Two-dimensional H in an anisotropic trap, odd in x and z: a lower bound from the local energy, built term by term

An electron moves in the xz plane at distance r from a charge 1 fixed at the origin, and at distance ρ from the z axis. A harmonic trap centred on the origin has frequency 0.4 along z and 1 across. E is the lowest level that is odd in x and z. In atomic units
  H = −∇²/2 + V, with V = −1/r + ρ²/2 + 2z²/25.
A large variational calculation gives E ≈ 1.55615 (computed). The task is to prove a lower bound without a basis set.

The configurations are 0 ≤ ρ ≤ r, and V = −1/r + 2r²/25 + 21ρ²/50. The lowest state is unique and has no nodes beyond those that its symmetry forces, so it is χ times a function of r and ρ², where χ = xz. As ∇²χ = 0, ∇²(χf) = χΔf, where Δf = ∇²f + 2∇χ·∇f/χ. Then, off the axis,
  |∇r|² = 1, |∇ρ|² = 1, ∇r·∇ρ = ρ/r, Δr = 5/r, Δρ = 2/ρ.

The local energy of φ = χ exp(−S) is
  W = Hφ/φ = V + ΔS/2 − |∇S|²/2.
For any state ψ of this form, integration by parts gives ⟨ψ|H − W|ψ⟩ = ∫|∇ψ − ψ∇φ/φ|²/2 ≥ 0, so E ≥ inf W (Barta's inequality). Here S must be finite inside the region. It may have cusps, but no kink across a line, which would add a delta function to W. W is concave in the coefficients of S, so optimizing them is a convex problem with one constraint for each configuration, and only a few constraints are active. Adding a multiple of f to S changes W at the rate Δf/2 − ∇S·∇f. It can raise the best bound by at most its coefficient times the sum of these rates, weighted by the active constraints' Lagrange multipliers. Limits are for ε → 0⁺. Where W diverges, the constraint is that its leading coefficient is not negative, and the rates are those of that coefficient. The rates use the printed coefficients. Multipliers and optimized values are only computed. The multipliers add up to 1, apart from those where W diverges, and negligible ones are left out. “Proved” means that W ≥ the bound, with its denominators cleared, was verified rigorously for all configurations by Bernstein subdivision. Proved bounds are rounded down, and the gaps and their percentages come from the bounds and E as printed.

Start with S = αr, for which
  W = (5α − 2)/(2r) − α²/2 + 2r²/25 + 21ρ²/50.
With α = 1, E ≥ 0.56 is proved, which leaves a gap of 1.0 to the computed E.
At the optimum, the active constraint is:
  (1) r = 2.24, ρ = 0 (along the axis): multiplier 1
Constraint (1) lies on ρ = 0, where
  W = (5α − 2)/(2r) − α²/2 + 2r²/25.

Each new term comes from a scan of simple ones, with constants sized from the variational wave function. Every candidate in turn is added, with all the coefficients roughly optimized, and one is picked by how much of the gap it closes, with a penalty for a long Δf. The other candidates shown are sampled afterwards, favouring those that gain, but leaving out any that beat it or nearly tie. Pairs of the candidates shown are tried too, though some may be skipped. A pair is kept only if it looks clearly better than those tried that include the term picked and have no tiny coefficient. The search also tries dropping a term that it added earlier, or changing any constant in it. These tries are reported only when they are adopted.

Round 1. About 70 candidates are tried for a term βf, including these:
  f = ρ⁴/r³, Δf = 20ρ²/r³ − 27ρ⁴/r⁵.
  f = ρ²/r, Δf = 6/r − 7ρ²/r³.
  f = ln(5 + ρ²), Δf = 6/(5 + ρ²) − 4ρ²/(5 + ρ²)².
  f = (r² − ρ²)²/(0.5 + r)², Δf = 16(5r + 7r² + 13ρ² + 20rρ²)(r² − ρ²)/(r(1 + 2r)⁴).
  f = rρ²/(0.5 + r), Δf = 6r/(0.5 + r) + 9ρ²/(r(0.5 + r)) − 11ρ²/(0.5 + r)² + 2rρ²/(0.5 + r)³.
Two more from the sample are left out, because their weighted sums of rates are unreliable.
With all the coefficients optimized again:
  f | rate at (1) | best β | bound
  ρ⁴/r³ | 0 | no gain (meaning under about 1% of what is left to gain)
  ρ²/r | 1.3 | 0.36 | 1.01
  ln(5 + ρ²) | 0.6 | 1.4 | 1.27
  (r² − ρ²)²/(0.5 + r)² | −2.6 | −0.19 | 1.04
  rρ²/(0.5 + r) | 2.5 | 0.34 | 1.37
Keep rρ²/(0.5 + r), so that S = αr + βrρ²/(0.5 + r).
With β = 0.34 and α = 0.95, E ≥ 1.368 is proved, which leaves a gap of 0.19.
At the optimum, the active constraints are:
  (1) r = 1.84, ρ = 0.05 (at 2° to the axis): multiplier 0.56
  (2) r = 1.75, ρ = 1.75 (perpendicular to the axis): multiplier 0.44
Constraint (2) lies on r = ρ, where
  W = (5α − 2)/(2ρ) + ρ²/2 + 15βρ/(2(0.5 + ρ)) − 11βρ²/(2(0.5 + ρ)²) + βρ³/(0.5 + ρ)³ − (α + 3βρ²/(0.5 + ρ) − βρ³/(0.5 + ρ)²)²/2.

Round 2. About 70 candidates are tried for a term γf, including these:
  f = (r² − ρ²)²/(0.5 + r)³, Δf = 16(10r + r² + 39ρ² − 14r³ + 54rρ²)(r² − ρ²)/(r(1 + 2r)⁵).
  f = r²ρ²/(10 + r²), Δf = 6r²/(10 + r²) + 20ρ²/(10 + r²) − 28r²ρ²/(10 + r²)² + 8r⁴ρ²/(10 + r²)³.
  f = ρ⁶/r⁵, Δf = 42ρ⁴/r⁵ − 55ρ⁶/r⁷.
  f = ρ⁴/r³.
  f = (r² − ρ²)/(5 + r), Δf = 6/(5 + r) − 9r/(5 + r)² + 9ρ²/(r(5 + r)²) + 2r²/(5 + r)³ − 2ρ²/(5 + r)³.
  f = ρ²/(5 + ρ²), Δf = 6/(5 + ρ²) − 14ρ²/(5 + ρ²)² + 8ρ⁴/(5 + ρ²)³.
  f = ln(1 + r²), Δf = 12/(1 + r²) − 4r²/(1 + r²)².
With all the coefficients optimized again:
  f | rates at (1), (2) | weighted sum | best γ | bound
  (r² − ρ²)²/(0.5 + r)³ | −1.2, 0 | −0.67 | −0.024 | 1.386
  r²ρ²/(10 + r²) | 0.76, −0.54 | 0.19 | 0.059 | 1.377
  ρ⁶/r⁵ | 0.0000062, −5.7 | −2.5 | −0.011 | 1.389
  ρ⁴/r³ | 0.0040, −4.0 | −1.8 | −0.015 | 1.393
  (r² − ρ²)/(5 + r) | −0.17, 0.44 | 0.098 | 0.47 | 1.397
  ρ²/(5 + ρ²) | 0.60, −0.42 | 0.15 | 0.098 | 1.381
  ln(1 + r²) | 0.22, −0.60 | −0.14 | −1.1 | 1.486
Keep ln(1 + r²), so that S = αr + βrρ²/(0.5 + r) + γ ln(1 + r²).
With γ = −1.1, β = 0.32 and α = 1.96, E ≥ 1.484 is proved, which leaves a gap of 0.072.
At the optimum, the active constraints are:
  (1) r = 2.26, ρ = 0 (along the axis): multiplier 0.46
  (2) r = 1.16, ρ = 0 (along the axis): multiplier 0.29
  (3) r = 2.3, ρ = 2.3 (perpendicular to the axis): multiplier 0.25

Round 3. Try other constants in the term rρ²/(0.5 + r), written as rρ²/(k + r):
  k = 0.1: 1.492
  k = 0.2: 1.509
  k = 1: 1.442
  k = 3: 1.301
Keep k = 0.2, so that S = αr + βrρ²/(0.2 + r) + γ ln(1 + r²).
With γ = −1.3, β = 0.289 and α = 2.12, E ≥ 1.506 is proved, which leaves a gap of 0.050.
At the optimum, the active constraints are:
  (1) r = 2.52, ρ = 0 (along the axis): multiplier 0.4
  (2) r = 2, ρ = 2 (perpendicular to the axis): multiplier 0.32
  (3) r = 1.07, ρ = 0.06 (at 3° to the axis): multiplier 0.24
  (4) r = 1.1, ρ = 1.1 (perpendicular to the axis): multiplier 0.04

Round 4. About 60 candidates are tried for a term δf, including these:
  f = rρ²/(5 + r), Δf = 6r/(5 + r) + 9ρ²/(r(5 + r)) − 11ρ²/(5 + r)² + 2rρ²/(5 + r)³.
  f = (r² − ρ²)/(0.5 + r), Δf = 6/(0.5 + r) − 9r/(0.5 + r)² + 9ρ²/(r(0.5 + r)²) + 2r²/(0.5 + r)³ − 2ρ²/(0.5 + r)³.
  f = ρ⁴/r³.
  f = r² − ρ², Δf = 6.
With all the coefficients optimized again:
  f | rates at (1), (2), (3), (4) | weighted sum | best δ | bound
  rρ²/(5 + r) | 1.01, −1.66, 0.529, 0.393 | 0.015 | no gain
  (r² − ρ²)/(0.5 + r) | −1.2, 1.2, −0.48, 1.9 | −0.14 | no gain
  ρ⁴/r³ | 0, −3.9, 0.029, −4.6 | −1.4 | −0.012 | 1.519
  r² − ρ² | −3.19, 3, 1.24, 3 | 0.10 | 0.15 | 1.522
Keep r² − ρ², so that S = αr + βrρ²/(0.2 + r) + γ ln(1 + r²) + δ(r² − ρ²).
With δ = 0.15, γ = −0.1, β = 0.448 and α = 0.568, E ≥ 1.521 is proved, which leaves a gap of 0.035.
At the optimum, the active constraints are:
  (1) r = 2.14, ρ = 0 (along the axis): multiplier 0.57
  (2) r = 2.26, ρ = 2.26 (perpendicular to the axis): multiplier 0.26
  (3) r = 0.93, ρ = 0 (along the axis): multiplier 0.17

Round 5. Try other constants in the term rρ²/(0.2 + r), written as rρ²/(k + r):
  k = 0.03: 1.514
  k = 0.1: 1.532
  k = 0.5: 1.488
  k = 1: 1.478
Keep k = 0.1, so that S = αr + βrρ²/(0.1 + r) + γ ln(1 + r²) + δ(r² − ρ²).
With δ = 0.16, γ = −0.09, β = 0.442 and α = 0.508, E ≥ 1.531 is proved, which leaves a gap of 0.025.
At the optimum, the active constraints are:
  (1) r = 1.74, ρ = 1.74 (perpendicular to the axis): multiplier 0.45
  (2) r = 2.7, ρ = 0 (along the axis): multiplier 0.4
  (3) r = 0.8, ρ = 0 (along the axis): multiplier 0.15

Round 6. About 60 candidates are tried for a term ηf, including these:
  f = ρ²/(5 + r)², Δf = 6/(5 + r)² − 18ρ²/(r(5 + r)³) + 6ρ²/(5 + r)⁴.
  f = (r² − ρ²)²/(0.5 + r)².
  f = ρ⁴/(5 + r)⁴, Δf = 20ρ²/(5 + r)⁴ − 52ρ⁴/(r(5 + r)⁵) + 20ρ⁴/(5 + r)⁶.
  f = (r² − ρ²)²/r², Δf = 20ρ²/r² − 20ρ⁴/r⁴.
  f = ρ⁴/(2 + r)⁴, Δf = 20ρ²/(2 + r)⁴ − 52ρ⁴/(r(2 + r)⁵) + 20ρ⁴/(2 + r)⁶.
  f = ρ⁴/(1 + r²), Δf = 20ρ²/(1 + r²) − 28ρ⁴/(1 + r²)² + 8r²ρ⁴/(1 + r²)³.
With all the coefficients optimized again:
  f | rates at (1), (2), (3) | weighted sum | best η | bound
  ρ²/(5 + r)² | −0.090, 0.051, 0.089 | −0.0068 | −0.39 | 1.5337
  (r² − ρ²)²/(0.5 + r)² | 0, −5.0, 0.62 | −1.9 | −0.0071 | 1.5444
  ρ⁴/(5 + r)⁴ | −0.0088, 0, 0 | −0.0040 | −3.9 | 1.5445
  (r² − ρ²)²/r² | 0, −7.1, −1.1 | −3.0 | −0.0058 | 1.5453
  ρ⁴/(2 + r)⁴ | −0.11, 0, 0 | −0.050 | −0.36 | 1.5456
  ρ⁴/(1 + r²) | −5.0, 0, 0 | −2.3 | −0.0075 | 1.5451
Keep ρ⁴/(2 + r)⁴, so that S = αr + βrρ²/(0.1 + r) + γ ln(1 + r²) + δ(r² − ρ²) + ηρ⁴/(2 + r)⁴.
With η = −0.36, δ = 0.16, γ = −0.12, β = 0.4471 and α = 0.539, E ≥ 1.5452 is proved, which leaves a gap of 0.011.
At the optimum, the active constraints are:
  (1) r = 2.04, ρ = 1.38 (at 43° to the axis): multiplier 0.73
  (2) r = 0.8, ρ = 0 (along the axis): multiplier 0.14
  (3) r = 2.9, ρ = 0 (along the axis): multiplier 0.13

Round 7. Try other constants in the term ln(1 + r²), written as ln(k + r²):
  k = 0.2: 1.5380
  k = 0.5: 1.5402
  k = 3: 1.5476
  k = 5: 1.5459
Keep k = 3, so that S = αr + βrρ²/(0.1 + r) + γ ln(3 + r²) + δ(r² − ρ²) + ηρ⁴/(2 + r)⁴.
With η = −0.5, δ = 0.177, γ = −0.13, β = 0.469 and α = 0.447, E ≥ 1.5472 is proved, which leaves a gap of 0.0090.
At the optimum, the active constraints are:
  (1) r = 1.72, ρ = 1.28 (at 48° to the axis): multiplier 0.84
  (2) r = 4.2, ρ = 0 (along the axis): multiplier 0.1
  (3) r = 0.7, ρ = 0 (along the axis): multiplier 0.06

Round 8. About 50 candidates are tried for a term ζf, including these:
  f = ρ²/(5 + ρ²).
  f = ρ⁴/(r³(5 + r)), Δf = 20ρ²/(r³(5 + r)) − 27ρ⁴/(r⁵(5 + r)) − 7ρ⁴/(r⁴(5 + r)²) + 2ρ⁴/(r³(5 + r)³).
  f = r²ρ²/(10 + r²).
  f = ρ²/(5 + r), Δf = 6/(5 + r) − 9ρ²/(r(5 + r)²) + 2ρ²/(5 + r)³.
  f = ρ²/(5 + r)².
  f = r²/(1 + r²), Δf = 4(3 + r²)/(1 + r²)³.
With all the coefficients optimized again:
  f | rates at (1), (2), (3) | weighted sum | best ζ | bound
  ρ²/(5 + ρ²) | −0.18, 0.6, 0.6 | −0.055 | −0.050 | 1.5494
  ρ⁴/(r³(5 + r)) | −0.024, 0, 0 | −0.020 | −0.031 | 1.5481
  r²ρ²/(10 + r²) | 0.24, 1.9, 0.14 | 0.4 | 0.014 | 1.5515
  ρ²/(5 + r) | −0.13, 0.33, 0.53 | −0.044 | −0.12 | 1.5505
  ρ²/(5 + r)² | −0.023, 0.035, 0.092 | −0.010 | −0.43 | 1.5502
  r²/(1 + r²) | −0.138, −0.0391, 1.70 | −0.018 | −0.12 | 1.5485
Keep r²ρ²/(10 + r²), so that S = αr + βrρ²/(0.1 + r) + γ ln(3 + r²) + δ(r² − ρ²) + ηρ⁴/(2 + r)⁴ + ζr²ρ²/(10 + r²).
With ζ = 0.014, η = −0.31, δ = 0.1737, γ = −0.14, β = 0.4565 and α = 0.469, E ≥ 1.5513 is proved, which leaves a gap of 0.0049.
At the optimum, the active constraints are:
  (1) r = 2.24, ρ = 1.49 (at 42° to the axis): multiplier 0.45
  (2) r = 1.67, ρ = 1.07 (at 40° to the axis): multiplier 0.28
  (3) r = 1.05, ρ = 0 (along the axis): multiplier 0.19
  (4) r = 3.5, ρ = 0 (along the axis): multiplier 0.07
  (5) r = 2.8, ρ = 2.8 (perpendicular to the axis): multiplier 0.01

Round 9. Try other constants in the term rρ²/(0.1 + r), written as rρ²/(k + r):
  k = 0.02: 1.5505
  k = 0.05: 1.5528
  k = 0.3: 1.5340
  k = 0.5: 1.5210
Keep k = 0.05, so that S = αr + βrρ²/(0.05 + r) + γ ln(3 + r²) + δ(r² − ρ²) + ηρ⁴/(2 + r)⁴ + ζr²ρ²/(10 + r²).
With ζ = 0.032, η = −0.3, δ = 0.175, γ = −0.056, β = 0.4417 and α = 0.4151, E ≥ 1.5527 is proved, which leaves a gap of 0.0035.
At the optimum, the active constraints are:
  (1) r = 1.48, ρ = 1.08 (at 47° to the axis): multiplier 0.645
  (2) r = 2.8, ρ = 0.8 (at 17° to the axis): multiplier 0.31
  (3) r = 3.3, ρ = 3.3 (perpendicular to the axis): multiplier 0.04
  (4) r = 0.2, ρ = 0 (along the axis): multiplier 0.005

Round 10. About 40 candidates are tried for a term κf, including these:
  f = ρ⁶/r⁵.
  f = ρ⁴/r³.
  f = ρ⁴/(10 + r²), Δf = 20ρ²/(10 + r²) − 28ρ⁴/(10 + r²)² + 8r²ρ⁴/(10 + r²)³.
  f = ρ²/(5 + r²), Δf = 6/(5 + r²) − 20ρ²/(5 + r²)² + 8r²ρ²/(5 + r²)³.
  f = ρ⁴/r², Δf = 20ρ²/r² − 20ρ⁴/r⁴.
  f = ρ²/(0.5 + r), Δf = 6/(0.5 + r) − 9ρ²/(r(0.5 + r)²) + 2ρ²/(0.5 + r)³.
With all the coefficients optimized again:
  f | rates at (1), (2), (3), (4) | weighted sum | best κ | bound
  ρ⁶/r⁵ | 0.70, 0.039, −5.4, 0 | 0.25 | 0.00095 | 1.5530
  ρ⁴/r³ | 0.24, 0.21, −4.5, 0 | 0.040 | no gain
  ρ⁴/(10 + r²) | 0.37, 0.26, −15, 0 | −0.28 | −0.0086 | 1.5546
  ρ²/(5 + r²) | −0.059, 0.13, −0.57, 0.60 | −0.018 | −0.089 | 1.5537
  ρ⁴/r² | 0.79, 0.59, −23, 0 | −0.23 | −0.0081 | 1.5537
  ρ²/(0.5 + r) | −0.18, 0.52, −3.4, 4.3 | −0.069 | −0.013 | 1.5533
Keep ρ⁴/(10 + r²), so that S = αr + βrρ²/(0.05 + r) + γ ln(3 + r²) + δ(r² − ρ²) + ηρ⁴/(2 + r)⁴ + ζr²ρ²/(10 + r²) + κρ⁴/(10 + r²).
With κ = −0.0085, ζ = 0.0436, η = −0.07, δ = 0.1736, γ = −0.055, β = 0.4362 and α = 0.4171, E ≥ 1.55451 is proved, which leaves a gap of 0.0016.

In all, S = 0.4171r + 0.4362rρ²/(0.05 + r) − 0.055 ln(3 + r²) + 0.1736(r² − ρ²) − 0.07ρ⁴/(2 + r)⁴ + 0.0436r²ρ²/(10 + r²) − 0.0085ρ⁴/(10 + r²)
gives E ≥ 1.55451. The gap is 0.16% of the first one. Optimized, all the terms give 1.55456, and leaving out one that was added earlier would give:
  without rρ²/(0.05 + r): 1.34
  without ln(3 + r²): 1.5490
  without r² − ρ²: 1.441
  without ρ⁴/(2 + r)⁴: 1.5537
  without r²ρ²/(10 + r²): 1.5430